Onsager's bound for 55 line charges in a round harmonic trap

55 classical line charges (or point vortices) move in a plane: 10 of kind A (charge q = 3, stiffness s = 1), 25 of kind B (charge q = 2, stiffness s = 6) and 20 of kind C (charge q = 2, stiffness s = 8). A pair at distance r has the energy −qq′ ln r, and the trap gives each particle qsρ²/2, where ρ is its distance from the centre. Enclose the lowest energy E₀.

Bounds are rounded outwards (lower ones down, upper ones up). Percentage gaps come from the printed bounds.

Onsager's idea is to smear each charge over a disc of radius a. By Newton's theorem that can only lower the repulsions, and it adds the self-energy q²(1/8 − ½ ln a). The result is a charged fluid, whose energy is convex in its density, so it can't lie below the fluid's equilibrium.

The fluid. A layer that encloses the charge y balances at ρ² = y/s, and adds (y/2)(1 − ln(y/s)) per unit charge, whose integral is y²(3/8 − ¼ ln(y/s)). Stiffer kinds lie inside, with empty gaps between them.
kind | y | ρ | energy
C | 0 to 40 | 0 to 2.236 | −43.8
B | 40 to 90 | 2.582 to 3.873 | −2287.5
A | 90 to 120 | 9.487 to 10.954 | −5760.4
The total is −8091.7.

Smearing also raises a particle's trap energy by (1/4)qsa². The two costs are least at a² = q/s, when the disc has the fluid's density, and then total q²(3/8 − ½ ln a). The table uses the unrounded a.
kind | a | cost each | cost in all
A | 1.7321 | 0.90312 | 9.0
B | 0.5774 | 2.59861 | 65.0
C | 0.5 | 2.88629 | 57.7
Subtracting 131.7 gives E₀ ≥ −8223.4.

The best of 300 numerical descents gives −8223.4 ≤ E₀ ≤ −8204.8. Its particles lie at these ρ:
kind | fluid | crystal | 2a | median distance to the nearest particle of any kind
A | 9.49–10.95 | 10 at 10.17 | 3.46 | 6.29
B | 2.58–3.87 | 11 at 2.96–3.05, 2 at 3.23, 12 at 3.46–3.49 | 1.15 | 0.93
C | 0.00–2.24 | 1 at 0.02, 7 at 0.99–1.04, 12 at 1.80–1.88 | 1.00 | 0.88

Overlapping discs account for 2.5% of the gap (uncertified, from unrounded values): 25 BB pairs within 1.15, the closest at 0.87 (2.2%) and 31 CC pairs within 1.00, the closest at 0.86 (0.3%). The rest is the smeared crystal's energy above the fluid's. Relative to Σq² = 270, the gap is 6.9%. Other shapes, each at its best size, do no better:
smearing | lower bound | gap
hollow rings | −8236.4 | 12%
Gaussian clouds | −8228.6 | 8.8%
discs of one radius, 0.645 | −8252.2 | 18%